H₂⁺ at a bond length of 2 in a trap: a two-sided bound from Temple's inequality, and the terms that raise the lower bound

An electron moves around two fixed nuclei on the z axis: A, of charge 1, at z = −1, and B, of charge 1, at z = 1. Its distances are a from A, b from B and r from the origin. A harmonic trap of frequency 1 is centred on the origin. E is the ground-state energy. In atomic units, without the constant Coulomb energy between A and B,
  H = −∇²/2 + V, with V = −1/a − 1/b + r²/2.
The task is to bound E from both sides, without a basis set. Proved bounds are rounded outwards at each step, starting from unrounded values. The window and the final percentages come from the printed energies, and a number after “at most” is rounded up.

Use the prolate spheroidal coordinates λ = (a + b)/2 and μ = (a − b)/2, and let p = λ² − μ², so that λ ≥ 1, −1 ≤ μ ≤ 1 and V = (−1 + λ² + μ²)/2 − 2λ/p. The lowest state is unique and has no nodes, so it is a function of λ and μ that is even in μ. With Δ = ∇²,
  |∇λ|² = (λ² − 1)/p, |∇μ|² = (1 − μ²)/p, ∇λ·∇μ = 0, Δλ = 2λ/p, Δμ = −2μ/p.

Let E₁ be the next level among states of this form, or the start of their continuum if there is none. On these states (H − E)(H − E₁) ≥ 0, as no level lies between. For a trial state with mean ⟨H⟩ < E₁ and variance σ² = ⟨H²⟩ − ⟨H⟩², that gives
  ⟨H⟩ − σ²/(E₁ − ⟨H⟩) ≤ E ≤ ⟨H⟩ (Temple's inequality).
E₁ may be replaced by a proved lower bound that is still above ⟨H⟩, but not by a variational estimate, which is too high. So first bound E₁ from below.

Share the kinetic energy between K = −κ∇²/2 − 1/a − 1/b and L = −η²∇²/2 + r²/2, with κ + η² = 1.
Take K first. In every state of this symmetry ⟨1/a⟩ = ⟨1/b⟩, so both nuclei may be put at A. Dropping the condition on parity can then only lower each level. The result is hydrogen-like, with levels −2/(κn²), and among all states with this angular momentum about the axis there is one with n = 1 below those with n = 2. So its two lowest levels are at least K₀ = −2/κ and K₁ = −1/(2κ).
Now take L. This is an oscillator with frequencies η across the axis and η along it. So its two lowest levels are at least L₀ = 1.5η and L₁ = 3.5η.
By Weyl's inequality, E₁ is at least K₁ + L₀ and at least K₀ + L₁. Scan η from 0 to 0.95 in steps of 0.05. Some of the results, including the best, are:
  η | K₁ + L₀ | K₀ + L₁
  0 | −0.50 | −2.00
  0.3 | −0.10 | −1.15
  0.6 | 0.11 | −1.03
  0.9 | −1.29 | −7.38
The best is η = 0.6, which proves E₁ ≥ 0.11.

So use E₁ ≥ 0.11. Now take ψ = P exp(−S). For any function g,
  H(g exp(−S)) = (Wg + ∇S·∇g − Δg/2) exp(−S), with W = V + ΔS/2 − |∇S|²/2.
The variance is the mean square of Hψ/ψ − ⟨H⟩, the deviation of the local energy. Each round shows how much of it lies in a few regions, but chooses its term by scanning a fixed list of 13 terms for P and 3 for S, with S limited to three terms in all. A constant in a denominator is tried at two values, and the better is used. Terms are ranked by the lower bound that they give. The best term, one of the next four, the one with the lowest ⟨H⟩ and a few drawn at random are shortlisted and optimized more thoroughly, and the best of them is kept. A large variational calculation, which is no part of the proof, is done first to set the regions and the constants, to measure gains and to judge when to stop.
The tables below are only computed. Those of the shortlists use unrounded values, and leave out near-ties with the best. For each state that is kept, P is optimized again after S is rounded, and ⟨H⟩ and σ² are enclosed by quadrature with rigorous error bounds.

Start with S = 2.1λ and P = 1. The local energy is
  W = −2.205(λ² − 1)/p + 0.5(−1 + λ² + μ²) + 0.1λ/p,
so its mean and variance follow from those of its terms, which are shown rounded:
  term | mean | covariances with the terms so far
  (λ² − 1)/p | 0.46931 | 0.06753
  −1 + λ² + μ² | 1.2557 | 0.2474, 1.390
  λ/p | 0.98556 | −0.0327, −0.1948, 0.3293
Then ⟨H⟩ ≈ −0.3084 and σ² ≤ 0.129. Temple's correction is at most 0.129/0.418 ≤ 0.309, which proves −0.618 ≤ E ≤ −0.308.

Round 1. Of four regions, which may overlap, those with the most variance are:
  region | probability | share of σ² | mean deviation there
  min(a, b) < 0.4 | 8% | 15% | 0.03
  λ < 1.04 | 9% | 16% | 0.45
  λ > 1.83 | 10% | 49% | 0.50
With S = αλ, some shortlisted terms for P have these values of ∇S·∇g − Δg/2:
  g = λμ⁴: (−6λμ² − αμ⁴ + 9λμ⁴ + αλ²μ⁴)/p
  g = λ³: (3λ − 3αλ² − 6λ³ + 3αλ⁴)/p
  g = λ: (−α − λ + αλ²)/p
  g = μ²: (3μ² − 1)/p
With all the parameters optimized again for each shortlisted term:
  term | its coefficient | ⟨H⟩ | σ² | lower bound
  λμ⁴ in P | 0.023 | −0.3094 | 0.127 | −0.612
  λ³ in P | 2.4 | −0.3301 | 0.0161 | −0.367
  λ in P | −5.1 | −0.3275 | 0.0304 | −0.397
  λ² in S | 0.38 | −0.3303 | 0.0151 | −0.365
  μ² in P | no gain (meaning under about 1% of what is left to gain)
Keep λ² in S. Rounded, S = λ + 0.39λ² and P = 1.
Then ⟨H⟩ ≈ −0.33013 and σ² ≤ 0.0153. Temple's correction is at most 0.0153/0.440 ≤ 0.0348, which proves −0.3650 ≤ E ≤ −0.3301.

Round 2. Of four regions, which may overlap, those with the most variance are:
  region | probability | share of σ² | mean deviation there
  min(a, b) < 0.4 | 8% | 63% | −0.15
  λ < 1.04 | 8% | 35% | 0.09
  λ > 1.83 | 7% | 3% | −0.061
With S = αλ + βλ², some shortlisted terms for P have these values of ∇S·∇g − Δg/2:
  g = μ⁴: 2(5μ⁴ − 3μ²)/p
  g = λμ⁴: (−6λμ² − αμ⁴ + 9λμ⁴ − 2βλμ⁴ + αλ²μ⁴ + 2βλ³μ⁴)/p
  g = 1/λ²: (3/λ⁴ + 2α/λ³ − 1/λ² + 4β/λ² − 2α/λ − 4β)/p
  g = λ: (−α − λ − 2βλ + αλ² + 2βλ³)/p
With all the parameters optimized again for each shortlisted term:
  term | its coefficient | ⟨H⟩ | σ² | lower bound
  μ⁴ in P | 0.079 | −0.332489 | 6.43×10⁻⁴ | −0.33394
  λμ⁴ in P | 0.075 | −0.332333 | 0.00182 | −0.33645
  1/λ² in P | 0.094 | −0.330458 | 0.0144 | −0.3631
  λ in P | −0.24 | −0.330391 | 0.0148 | −0.3640
Keep μ⁴ in P. Rounded, S = 0.89λ + 0.41λ² and P = 1 + 0.08μ⁴.
Then ⟨H⟩ ≈ −0.332498 and σ² ≤ 6.45×10⁻⁴. Temple's correction is at most 6.45×10⁻⁴/0.442 ≤ 0.00146, which proves −0.33396 ≤ E ≤ −0.33249.

Round 3. Of four regions, which may overlap, those with the most variance are:
  region | probability | share of σ² | mean deviation there
  min(a, b) < 0.4 | 8% | 28% | −0.035
  λ < 1.04 | 8% | 22% | −0.003
  μ² < 0.004 | 8% | 12% | 0.029
With S = αλ + βλ², some shortlisted terms for P have these values of ∇S·∇g − Δg/2:
  g = μ⁶: 3(7μ⁶ − 5μ⁴)/p
  g = 1/(0.5 + λ): (α(1 − λ²)/(0.5 + λ)² + 2β(λ − λ³)/(0.5 + λ)² + λ/(0.5 + λ)² + (1 − λ²)/(0.5 + λ)³)/p
  g = μ²: (3μ² − 1)/p
With all the parameters optimized again for each shortlisted term:
  term | its coefficient | ⟨H⟩ | σ² | lower bound
  1/(3 + λ + μ) + 1/(3 + λ − μ) in P | 5.0 | −0.3326322 | 5.28×10⁻⁵ | −0.332751
  μ² in S | −0.046 | −0.3326363 | 5.62×10⁻⁵ | −0.332763
  μ⁶ in P | −0.023 | −0.3325602 | 4.46×10⁻⁴ | −0.333568
  1/(0.5 + λ) in P | 0.23 | −0.3325002 | 6.02×10⁻⁴ | −0.33386
  μ² in P | 0.045 | −0.3326361 | 5.88×10⁻⁵ | −0.332769
Keep 1/(3 + λ + μ) + 1/(3 + λ − μ) in P, although μ² in S gives a lower ⟨H⟩. Rounded, S = 0.64λ + 0.439λ² and P = 1 + 0.187μ⁴ + 5.2(1/(3 + λ + μ) + 1/(3 + λ − μ)).
Then ⟨H⟩ ≈ −0.3326327 and σ² ≤ 5.29×10⁻⁵. Temple's correction is at most 5.29×10⁻⁵/0.442 ≤ 1.20×10⁻⁴, which proves −0.332753 ≤ E ≤ −0.332632.

Round 4. Of four regions, which may overlap, those with the most variance are:
  region | probability | share of σ² | mean deviation there
  λ < 1.04 | 8% | 16% | −0.009
  λ > 1.83 | 8% | 26% | −0.001
  μ² < 0.004 | 8% | 10% | 0.0041
With all the parameters optimized again for each shortlisted term:
  term | its coefficient | ⟨H⟩ | σ² | lower bound
  1/(0.5 + λ + μ) + 1/(0.5 + λ − μ) in P | −0.0061 | −0.33263381 | 5.05×10⁻⁵ | −0.332748
  1/(0.5 + λ) in P | 3.9 | −0.33264147 | 1.40×10⁻⁵ | −0.3326731
  λ in P | −0.36 | −0.33264068 | 2.21×10⁻⁵ | −0.3326906
Keep 1/(0.5 + λ) in P. Rounded, S = 0.47λ + 0.463λ² and P = 1 + 0.78μ⁴ + 22.5(1/(3 + λ + μ) + 1/(3 + λ − μ)) + 4.5/(0.5 + λ).
Then ⟨H⟩ ≈ −0.33264168 and σ² ≤ 1.41×10⁻⁵. Temple's correction is at most 1.41×10⁻⁵/0.442 ≤ 3.20×10⁻⁵, which proves −0.3326737 ≤ E ≤ −0.3326416.

Round 5. Of four regions, which may overlap, those with the most variance are:
  region | probability | share of σ² | mean deviation there
  min(a, b) < 0.4 | 8% | 27% | 0.0022
  λ < 1.04 | 8% | 21% | 0.0012
  λ > 1.83 | 8% | 14% | −0.0013
With S = αλ + βλ², some shortlisted terms for P have these values of ∇S·∇g − Δg/2:
  g = 1/λ: (1/λ³ + α/λ² + 2β/λ − α − 2βλ)/p
  g = λ²μ²: (−λ² + μ² − 2αλμ² − 4βλ²μ² + 2αλ³μ² + 4βλ⁴μ²)/p
With all the parameters optimized again for each shortlisted term:
  term | its coefficient | ⟨H⟩ | σ² | lower bound
  1/λ in P | −2.7 | −0.33264208 | 1.21×10⁻⁵ | −0.3326694
  μ⁴ in S | no gain
  1/(0.5 + λ + μ) + 1/(0.5 + λ − μ) in P | −0.011 | −0.33264169 | 1.35×10⁻⁵ | −0.3326722
  λ in P | −0.21 | −0.33264191 | 1.31×10⁻⁵ | −0.3326715
  λ²μ² in P | 0.011 | −0.33264236 | 1.13×10⁻⁵ | −0.3326678
  μ² in S | −0.037 | −0.33264344 | 3.68×10⁻⁶ | −0.3326518
Keep μ² in S. Rounded, S = 0.68λ + 0.447λ² − 0.037μ² and P = 1 + 0.0726μ⁴ + 0.45(1/(3 + λ + μ) + 1/(3 + λ − μ)) + 0.33/(0.5 + λ).
Then ⟨H⟩ ≈ −0.332643401 and σ² ≤ 3.81×10⁻⁶. Temple's correction is at most 3.81×10⁻⁶/0.442 ≤ 8.62×10⁻⁶, which proves −0.33265203 ≤ E ≤ −0.33264340.

Round 6. Of four regions, which may overlap, those with the most variance are:
  region | probability | share of σ² | mean deviation there
  min(a, b) < 0.4 | 8% | 20% | 0.0008
  λ < 1.04 | 8% | 13% | 0.0008
  λ > 1.83 | 8% | 39% | −0.0009
With S = αλ + βλ² + γμ², some shortlisted terms for P have these values of ∇S·∇g − Δg/2:
  g = λ: (−α − λ − 2βλ + αλ² + 2βλ³)/p
  g = λ³: (3λ − 3αλ² − 6λ³ − 6βλ³ + 3αλ⁴ + 6βλ⁵)/p
  g = 1/λ: (1/λ³ + α/λ² + 2β/λ − α − 2βλ)/p
  g = μ²: (−1 + 3μ² + 4γμ² − 4γμ⁴)/p
  g = μ²/λ: (−1/λ + μ²/λ³ + αμ²/λ² + 3μ²/λ + 2βμ²/λ + 4γμ²/λ − αμ² − 2βλμ² − 4γμ⁴/λ)/p
With all the parameters optimized again for each shortlisted term:
  term | its coefficient | ⟨H⟩ | σ² | lower bound
  λ in P | 0.068 | −0.332643550 | 2.83×10⁻⁶ | −0.33264995
  λ³ in P | −0.0053 | −0.332643679 | 1.24×10⁻⁶ | −0.33264647
  1/λ in P | −0.030 | −0.332643433 | 3.57×10⁻⁶ | −0.33265150
  μ² in P | −0.028 | −0.332643494 | 3.15×10⁻⁶ | −0.33265062
  μ²/λ in P | 0.0034 | −0.332643455 | 3.63×10⁻⁶ | −0.33265165
Keep λ³ in P. Rounded, S = 0.82λ + 0.406λ² − 0.041μ² and P = 1 + 0.0595μ⁴ + 0.21(1/(3 + λ + μ) + 1/(3 + λ − μ)) + 0.122/(0.5 + λ) − 0.00533λ³.
Then ⟨H⟩ ≈ −0.332643669 and σ² ≤ 1.26×10⁻⁶. Temple's correction is at most 1.26×10⁻⁶/0.442 ≤ 2.86×10⁻⁶, which proves −0.33264653 ≤ E ≤ −0.33264366.
The last table's best bound is within the search's tolerance of the large calculation's E, so stop here.

The window is 2.9×10⁻⁶ wide. The large variational calculation gives E ≈ −0.33264384 and E₁ ≤ 1.95 (computed). So 94% of the window lies below E, and a better bound on E₁ could cut Temple's correction by at most 81%.